Charge transfer with three strictly correlated electrons on 9 sites of a simple cubic lattice

A finite lattice model has three electrons, at most one per site. The sites are A (0,0,0), B (0,1,0), C (0,2,0), D (0,1,1), E (3,2,0), F (3,0,1), G (3,2,1), H (3,3,1), J (3,2,2). The Coulomb pair energy 60/r is rounded to w = 60, 42, 30, 27, 20, 19, 18, 17, 16, 15, 14 at squared distances r² = 1, 2, 4, 5, 9, 10, 11, 13, 14, 17, 19. For 0 ≤ x ≤ 0.5 the mean occupations are ρ = A x, B 0.3, C 0.1 + x, D 0.6 − x, E 0.6 − x, F 0.1 + x, G 0.5, H 0.5 − x, J 0.3. A plan is a mixture of configurations (lists of occupied sites) with these means, and V(x) is the least mean repulsion of any plan.

The pair energies are
   B  C  D  E  F  G  H  J
A 60 30 42 17 19 16 14 15
B    60 60 19 18 18 16 16
C       42 20 16 19 18 17
D          18 19 19 17 18
E             27 60 42 30
F                30 20 27
G                   60 60
H                      42

Lower bounds. For a potential u on the sites, let c be the least of repulsion minus summed u over the 84 configurations. Averaging over a plan gives V(x) ≥ c + Σ u_i ρ_i(x), a line of slope u_A + u_C + u_F − u_D − u_E − u_H. Each u below is optimal at the stated x, and a configuration that attains c is in brackets.
1. At x = 0, u = (0, 4, 3, 5, 30, 0, 48, 28, 17) has c = 65 − 51 = 14 (ACG) and Σuρ = 65.6 − 60x, so V ≥ 79.6 − 60x.
2. At x = 0.5, u = (12, 13, 12, 13, 10, 12, 12, 0, 7) has c = 65 − 36 = 29 (ACF) and Σuρ = 28.2 + 13x, so V ≥ 57.2 + 13x.
3. Lines 1 and 2 cross at x ≈ 0.31, where u = (5, 7, 6, 9, 8, 5, 12, 0, 7) has c = 65 − 23 = 42 (ACG) and Σuρ = 21.5 − x, so V ≥ 63.5 − x.
4. Lines 1 and 3 cross at x ≈ 0.27, where u = (0, 4, 3, 5, 22, 0, 40, 28, 17) has c = 65 − 43 = 22 (ACG) and Σuρ = 56.8 − 52x, so V ≥ 78.8 − 52x.

Upper bounds. At both ends, and wherever the highest line changes, a plan attains it:
x = 0: 0.3 BGH + 0.3 DEJ + 0.2 DEH + 0.1 CFG + 0.1 DEG costs 0.3·94 + 0.3·66 + 0.2·77 + 0.1·65 + 0.1·97 = 79.6.
Lines 1 and 4, x = 0.8/8 = 0.1: 0.3 DEJ + 0.2 BGH + 0.2 DEH + 0.1 ACG + 0.1 BFG + 0.1 CFG costs 0.3·66 + 0.2·94 + 0.2·77 + 0.1·65 + 0.1·66 + 0.1·65 = 73.6.
Lines 4 and 3, x = 15.3/51 = 0.3: 0.3 ACG + 0.3 DEJ + 0.2 BFH + 0.1 BFG + 0.1 CFG costs 0.3·65 + 0.3·66 + 0.2·54 + 0.1·66 + 0.1·65 = 63.2.
Lines 3 and 2, x = 6.3/14 = 0.45: 0.45 ACG + 0.25 BFJ + 0.15 DEF + 0.05 BFH + 0.05 CFG + 0.05 CFJ costs 0.45·65 + 0.25·61 + 0.15·64 + 0.05·54 + 0.05·65 + 0.05·60 = 63.05.
x = 0.5: 0.4 ACG + 0.3 BFJ + 0.1 ACF + 0.1 CFG + 0.1 DEF costs 0.4·65 + 0.3·61 + 0.1·65 + 0.1·65 + 0.1·64 = 63.7.
Mixing neighbouring plans attains it in between, so V is exact throughout. Its greatest sag below its end-to-end chord is 6.86, and relative to that the largest gap was 29% with 2 lines and 20% with 3.

At a kink two potentials are optimal, so their difference stops a combination of counts n from fluctuating:
x | slope | in every optimal plan
0.1 | −60 → −52 | n(EG) = 1
0.3 | −52 → −1 | 33n(AF) + 32n(D) + 31n(BC) + 18n(J) + 14n(E) = 64, and also n(ADF) = 1
0.45 | −1 → 13 | 7n(AF) + 6n(BC) + 4n(D) + 2n(E) = 13, and also n(AF) = 1
For any bias b between −52 and −1, V(x) − bx is least at x = 0.3.